Barta's bound for the XXZ model on a 14-site fragment of the honeycomb lattice

For 14 spins 1/2, H = Σ (SᵢˣSⱼˣ + SᵢʸSⱼʸ + 2 SᵢᶻSⱼᶻ) over 14 bonds: 1–3, 2–4, 3–4, 4–5, 5–6, 5–7, 6–8, 7–9, 8–10, 9–10, 10–11, 11–12, 11–13, 12–14. Bound the lowest energy E with total Sᶻ = 0, and the step from E to the lowest energy with Sᶻ = 1.

Bounds are rounded outwards (lower ones down, upper ones up) unless marked “about”, and the stars' minima are rounded down. Errors and the step's range come from the printed bounds.

Rotating the sublattice {1,4,6,7,10,12,13} by π about z (Marshall) makes every exchange element −1/2, so E ≥ min Hψ/ψ for any ψ > 0 on the 3432 configurations with 7 spins down. If a counts antiparallel bonds, ψ = 1 has Hψ/ψ = 7 − 1.5a. As a is at most 14 and averages 14×2×7×7/(14×13) = 98/13, −14 ≤ E ≤ −4.307.

Take ψ = tᵃ with t = 1.58. Exchanging an antiparallel bond's spins adds −½t^(the change in a) to the diagonal energy. The worst configuration at each a:
a | configurations | down spins of the worst | Hψ/ψ
14 | 2 | {1,4,6,7,10,12,13} | −7 − ½(2t⁻¹ + 4t⁻² + 6t⁻³ + 2t⁻⁴) ≥ −9.356
13 | 8 | {2,3,5,8,9,12,13} | −6 − ½(1 + 5t⁻¹ + 3t⁻² + 3t⁻³ + t⁻⁴) ≥ −9.144
12 | 32 | {1,4,6,7,10,11,12} | −5 − ½(t² + t + 3t⁻¹ + 3t⁻² + 3t⁻³ + t⁻⁴) ≥ −9.049
11 | 120 | {2,3,6,7,10,11,12} | −4 − ½(t² + t + 1 + 6t⁻¹ + 2t⁻²) ≥ −8.838
10 | 326 | {1,5,6,7,10,12,13} | −3 − ½(t⁴ + t + 2 + t⁻¹ + t⁻² + 3t⁻³ + t⁻⁴) ≥ −8.884
9 | 544 | {1,4,5,6,10,11,12} | −2 − ½(t³ + t² + 2t + 2 + 3t⁻¹) ≥ −8.750
8 | 696 | {3,4,5,6,10,11,12} | −1 − ½(t³ + 2t² + 3t + 1 + t⁻¹) ≥ −8.656
7 | 712 | {2,3,4,8,9,10,12} | −½(t⁴ + 3t² + t + 2t⁻¹) ≥ −8.284
6 | 562 | {1,5,6,7,11,12,13} | 1 − ½(2t⁴ + 2t² + 2t) ≥ −9.309
5 | 280 | {2,3,4,8,10,11,13} | 2 − ½(t⁴ + 2t³ + t² + t) ≥ −7.099
4 | 112 | {1,2,3,4,8,9,10} | 3 − ½(2t⁴ + 2t²) ≥ −5.729
3 | 32 | {1,5…10} | 4 − ½(2t⁴ + t) ≥ −3.023
2 | 6 | {1…6,8} | 5 − ½(2t³) ≥ 1.055
So E ≥ −9.356. Raising t worsens the row a = 6, and lowering it a = 14. Numerically, those values of a hold 0.038% and 32% of the true state's weight.

For comparison, a star of d bonds with Sᶻ = m has its lowest level at −Δ/4 − ½√((d+1)²/4 + (Δ² − 1)m²) if |m| ≤ (d − 1)/2, where Δ = 2 is the zz coupling. Its polarized states, at Δd/4, lie higher. H is the sum of the stars of 1, 2 and 3 bonds around {1,4,6,7,10,12,13}, with the minima −0.5 − 2/4, −0.5 − ½√(1.5² + 3×0.5²) and −0.5 − ½√(2² + 3×1²), so E ≥ −2×1 − 3×1.367 − 2×1.823 = −9.747.

The eigenvector certifies −8.63841 ≤ E ≤ −8.63840. Barta's and Rayleigh's bounds, each optimized, with parameters counted after symmetry and errors relative to that upper end:
  tᵃ (1 parameter): −9.349 (8.2%) and −8.122 (6.0%)
  a factor per bond (6 parameters): −9.158 (6.0%) and −8.419 (2.5%)
  + pairs at distance 2 (13 parameters, 0.1 s): −8.948 (3.6%) and −8.451 (2.2%)
  + all pairs (32 parameters, 0.2 s): −8.776 (1.6%) and −8.625 (0.16%)
Rayleigh's best t is about 2.286, and at its unrounded value Barta's bound is about −33.8.

With 6 spins down, such functions give [−8.009, −7.691]. So by them alone the step lies between −8.009 + 8.625 = 0.616 and −7.691 + 8.776 = 1.085. That sector's eigenvector certifies [−7.73083, −7.73082], and the two eigenvectors narrow the difference to [0.90757, 0.90759].